The anatomy of a DQG certificate for H₂AlNH₂, (8e, 8o)

The model geometry is C2v, with these bond lengths in Å: Al–N 1.80; N–H1, N–H2 1.01; Al–H3, Al–H4 1.59. Angles: H1–N–Al 125°, H3–Al–N 121°. Dihedral: H1–N–Al–H3 −90°. H is the Coulomb Hamiltonian of 8 electrons in the 8 natural orbitals of a ¹A₁ CASSCF/cc-pVDZ solution, with 8 inner orbitals (5 a₁, 1 b₁, 2 b₂) kept full. This finite model is defined by its integrals in double precision, and its lower bounds say nothing about the continuum.

Orbitals (C2v labels; main atomic weights; outer means beyond the valence shells):
1 (b₂): N 2p
2 (a₁): σ(Al–N, N–H); N 2s 66%, H1/H2 1s 21%
3 (a₁): σ(Al–N, N–H); N 2p 68%, H1/H2 1s 18%
4 (b₁): σ(N–H); N 2p 60%, H1/H2 1s 38%
5 (b₁): σ*(N–H); H1/H2 1s 58%, N 2p 38%
6 (a₁): σ*(Al–N, N–H); H1/H2 1s 49%, N 2p 26%
7 (a₁): σ*(Al–N); Al 3p 25%, N 2s 22%, Al 3s 19%, non-valence 22%
8 (b₁): outer

The determinant Φ with occupations |22220000⟩ lies at −298.6979 hartree. E is H's lowest singlet eigenvalue, in millihartree (mEh) from there, and −E will be called the correlation energy. Which spin and symmetry blocks of the D, Q and G conditions carry the lower bound, and which squares hold its slack?

Energy bounds are rounded outwards (lower ones down, upper ones up). The gaps and percentages that follow come from the printed numbers, except the channels' shares in Φ and Ψ, which are rounded to add up to 100%.

⟨H⟩ is linear in the one- and two-electron density matrices (the moments), so its minimum under conditions that every state obeys is a lower bound, here certified in interval arithmetic. The minimizing moments are called the optimum. With annihilators a, occupations n = a†a and their total N, ⟨B†B⟩ ≥ 0 for any linear combination B of monomials aa (D), a†a† (Q) or a†a (G). For aaa (T1) or a†aa (T2), the three-electron terms cancel in ⟨B†B + BB†⟩ ≥ 0. T2′ is ⟨B†B + CC†⟩ ≥ 0, where C is of type a†aa and B adds single annihilators to it. The moments are spin-invariant, and obey the sum rules ⟨X(N − 8)⟩ = ⟨XS_z⟩ = 0 for X = 1 or a†a. So the 8 electrons form 10 singlet and 18 triplet pairs, as do the 8 holes. The singlet operators are P(p,q) = (a_p↑a_q↓ + a_q↑a_p↓)/√2, P(p,p) = a_p↑a_p↓ and C(p,q) = (a†_p↑a_q↑ + a†_p↓a_q↓)/√2, and the triplets are represented by R(p,q) = a_p↑a_q↑ and M(p,q) = a†_p↑a_q↓. Each condition thus splits into a singlet and a triplet channel, which are matrices with a row for each operator.

Full CI (508 ¹A₁ functions) gives a state Ψ with the leading weights |22220000⟩ 0.969, |22111100⟩ 0.0055, |22202000⟩ 0.0043, |21211010⟩ 0.0033, |21120110⟩ 0.0029, |22020200⟩ 0.0028 and occupations 1.999, 1.987, 1.976, 1.975, 0.022, 0.021, 0.016, 0.005. Ψ proves E ≤ −74.752 and is numerically exact, so a lower bound's gap to that is its own slack. DQG gives E ≥ −87.82 in 0.3 s, a gap of 13.068 mEh, or 17% of the correlation energy.

The multipliers found write H − L = Σ w B†B, with L the bound and w ≥ 0 in mEh, up to the sum rules and the spin average. So in Φ the squares add up to −L = 87.82 mEh. These are the largest, with the leading terms of each normalized B (all such details are uncertified).
block | terms of B that annihilate Φ | its other terms | w | ⟨B†B⟩ in Φ | product
G singlet A₁ | 0.53 C(4,5) − 0.51 C(3,6) − 0.51 C(2,7) + … | −0.10 C(6,3) + 0.10 C(5,4) − 0.08 C(7,2) − 0.04 C(7,3) + 0.04 C(8,4) + … | 1392 | 0.031 | 43.2
Q singlet A₁ | 0.62 P†(2,2) + 0.46 P†(1,1) + 0.43 P†(4,4) + … | 0.06 P†(5,5) + 0.06 P†(7,7) + 0.05 P†(6,6) + 0.05 P†(8,8) − 0.02 P†(5,8) | 607 | 0.013 | 7.89
D singlet A₁ | 0.75 P(8,8) − 0.38 P(5,8) + 0.35 P(5,5) + … | 0.07 P(4,4) + 0.07 P(3,3) + 0.05 P(2,2) + 0.02 P(1,1) + 0.01 P(2,3) | 622 | 0.012 | 7.46
Q singlet B₁ | 0.88 P†(2,4) − 0.45 P†(3,4) + … | −0.07 P†(5,7) + 0.06 P†(5,6) + 0.02 P†(6,8) + … | 440 | 0.0079 | 3.48
That is 71% of the sum.

In Ψ they add up to the gap, and the bound would be exact if every B annihilated Ψ. These are the largest there.
block | terms of B that annihilate Φ | its other terms | w | ⟨B†B⟩ in Ψ | product
G singlet B₁ | 0.50 C(2,4) − 0.35 C(3,8) + 0.32 C(6,5) + … | −0.03 C(8,3) − 0.02 C(6,4) + 0.02 C(5,3) + 0.02 C(5,2) + 0.01 C(7,4) + … | 908 | 0.0011 | 0.999
G singlet A₁ | 0.43 C(2,6) + 0.42 C(3,7) − 0.38 C(2,3) + … | 0.09 C(4,4) − 0.04 C(2,2) − 0.04 C(1,1) + 0.03 C(6,2) − 0.02 C(5,4) + … | 843 | 0.00096 | 0.809
G triplet B₁ | 0.67 M(2,4) + 0.35 M(6,8) + 0.28 M(4,2) + … | none above 0.01 | 721 | 0.00093 | 0.671
Q singlet A₁ | 0.86 P†(1,1) − 0.33 P†(4,4) − 0.29 P†(3,3) + … | −0.03 P†(8,8) − 0.03 P†(6,7) + 0.02 P†(5,8) − 0.02 P†(5,5) + 0.02 P†(7,7) | 351 | 0.0017 | 0.597
That is 24% of the sum.

Each channel's share of those two sums, over all its squares before rounding, and the bound without it:
channel | rows | in Φ | in Ψ | E ≥ without it | factor on the gap
D singlet | 36 | 13% | 10% | −91.83 | ×1.31
D triplet | 28 | < 1% | 6% | −88.31 | ×1.04
Q singlet | 36 | 19% | 14% | −92.72 | ×1.37
Q triplet | 28 | < 1% | 1% | −87.83 | ×1.00
G singlet | 64 | 60% | 45% | −309 | ×17.9
G triplet | 64 | 8% | 24% | −96.9 | ×1.69

Without the G singlet, the optimum violates G, for example on orbitals 2, 3 [σ(Al–N, N–H)], 4 [σ(N–H)], 5 [σ*(N–H)], 6 [σ*(Al–N, N–H)] and 7 [σ*(Al–N)]. Take B₁ = a†₇↑a₂↑, B₂ = a†₃↑a₆↑ and B₃ = a†₄↓a₅↓.
rounded mean of | Ψ | optimum
B₁†B₁ = n₂↑(1−n₇↑) = n₂↑ − n₂↑n₇↑ | 0.990 | 0.952
B₂†B₂ = (1−n₃↑)n₆↑ = n₆↑ − n₃↑n₆↑ | 0.007 | 0.042
B₃†B₃ = (1−n₄↓)n₅↓ = n₅↓ − n₄↓n₅↓ | 0.008 | 0.039
B₁†B₂ = a†₂↑a₇↑a†₃↑a₆↑ = −a†₂↑a†₃↑a₇↑a₆↑ | −0.018 | −0.202
B₁†B₃ = a†₂↑a₇↑a†₄↓a₅↓ = −a†₂↑a†₄↓a₇↑a₅↓ | 0.033 | 0.182
B₂†B₃ = a†₆↑a₃↑a†₄↓a₅↓ = −a†₄↓a†₆↑a₅↓a₃↑ | −0.003 | 0.000
For B = B₁ + 2B₂ − 2B₃, the last column gives ⟨B†B⟩ = 0.952 + 4×0.042 + 4×0.039 − 4×0.202 − 4×0.182 − 8×0.000 = −0.260, against 0.870 in Ψ.

Without the G triplet, the optimum violates G, for example on orbital 1 [N 2p]. For B = a†₁↑a₁↓, B†B = (1−n₁↑)n₁↓ = n₁↓ − n₁↑n₁↓ has the rounded mean 0.000 in Ψ, but −0.008 in that optimum.

Without the Q singlet, the optimum violates Q, for example on orbitals 1 [N 2p], 4 [σ(N–H)], 5 [σ*(N–H)] and 7 [σ*(Al–N)]. Take B₁ = a†₇↑a†₇↓, B₂ = a†₄↑a†₅↓ and B₃ = a†₁↑a†₁↓.
rounded mean of | Ψ | optimum
B₁†B₁ = (1−n₇↑)(1−n₇↓) = 1 − n₇↑ − n₇↓ + n₇↑n₇↓ | 0.9881 | 0.9876
B₂†B₂ = (1−n₄↑)(1−n₅↓) = 1 − n₄↑ − n₅↓ + n₄↑n₅↓ | 0.0068 | 0.0055
B₃†B₃ = (1−n₁↑)(1−n₁↓) = 1 − n₁↑ − n₁↓ + n₁↑n₁↓ | 0.0006 | 0.0041
B₁†B₂ = a₇↓a₇↑a†₄↑a†₅↓ = a†₄↑a†₅↓a₇↓a₇↑ | 0.0000 | 0.0002
B₁†B₃ = a₇↓a₇↑a†₁↑a†₁↓ = a†₁↑a†₁↓a₇↓a₇↑ | −0.0187 | −0.0599
B₂†B₃ = a₅↓a₄↑a†₁↑a†₁↓ = a†₁↑a†₁↓a₅↓a₄↑ | 0.0000 | −0.0051
For B = B₁ + 7B₂ + 11B₃, the last column gives ⟨B†B⟩ = 0.9876 + 49×0.0055 + 121×0.0041 + 14×0.0002 − 22×0.0599 − 154×0.0051 = −0.3472, against 0.9825 in Ψ.

Without the D singlet, the optimum violates D, for example on orbitals 4 [σ(N–H)], 5 [σ*(N–H)] and 8 [outer]. Take B₁ = a₄↓a₄↑, B₂ = a₅↓a₅↑ and B₃ = a₈↓a₈↑.
rounded mean of | Ψ | optimum
B₁†B₁ = n₄↑n₄↓ | 0.9818 | 0.9827
B₂†B₂ = n₅↑n₅↓ | 0.0053 | 0.0050
B₃†B₃ = n₈↑n₈↓ | 0.0017 | 0.0040
B₁†B₂ = a†₄↑a†₄↓a₅↓a₅↑ | −0.0660 | −0.0728
B₁†B₃ = a†₄↑a†₄↓a₈↓a₈↑ | −0.0283 | −0.0518
B₂†B₃ = a†₅↑a†₅↓a₈↓a₈↑ | 0.0027 | −0.0004
For B = B₁ + 6B₂ + 5B₃, the last column gives ⟨B†B⟩ = 0.9827 + 36×0.0050 + 25×0.0040 − 12×0.0728 − 10×0.0518 − 60×0.0004 = −0.1529, against 0.3021 in Ψ.

Without the D triplet, the optimum violates D, for example on orbitals 2, 3 [σ(Al–N, N–H)], 4 [σ(N–H)], 5 [σ*(N–H)] and 6 [σ*(Al–N, N–H)]. Take B₁ = a₆↑a₂↑, B₂ = a₆↑a₃↑ and B₃ = a₅↑a₄↑.
rounded mean of | Ψ | optimum
B₁†B₁ = n₂↑n₆↑ | 0.00862 | 0.00789
B₂†B₂ = n₃↑n₆↑ | 0.00304 | 0.00190
B₃†B₃ = n₄↑n₅↑ | 0.00232 | 0.00112
B₁†B₂ = n₆↑a†₂↑a₃↑ | 0.00224 | 0.00268
B₁†B₃ = a†₂↑a†₆↑a₅↑a₄↑ | −0.00062 | −0.00015
B₂†B₃ = a†₃↑a†₆↑a₅↑a₄↑ | 0.00133 | 0.00164
For B = B₁ − 2B₂ + 2B₃, the last column gives ⟨B†B⟩ = 0.00789 + 4×0.00190 + 4×0.00112 − 4×0.00268 − 4×0.00015 − 8×0.00164 = −0.00447, against 0.00798 in Ψ.

Dropping a single symmetry block of G gives these lower bounds, and factors on the gap.
symmetry | rows | singlet | triplet
A₁ | 26 | −306 (×17.7) | −95.5 (×1.59)
A₂ | 6 | −87.82 (×1.00) | −87.82 (×1.00)
B₁ | 24 | −102.7 (×2.14) | −89.40 (×1.12)
B₂ | 8 | −87.85 (×1.00) | −87.83 (×1.00)

Adding three-index channels to DQG, one at a time:
added | rows | E ≥ | gap closed | seconds
T1 doublet | 168 | −78.61 | 70% | 0.4
T1 quartet | 56 | −86.12 | 13% | 0.2
T2′ doublet | 520 | −74.959 | 98% | 2.0
T2′ quartet | 224 | −78.12 | 74% | 0.5
all four | 968 | −74.959 | 98% | 2.8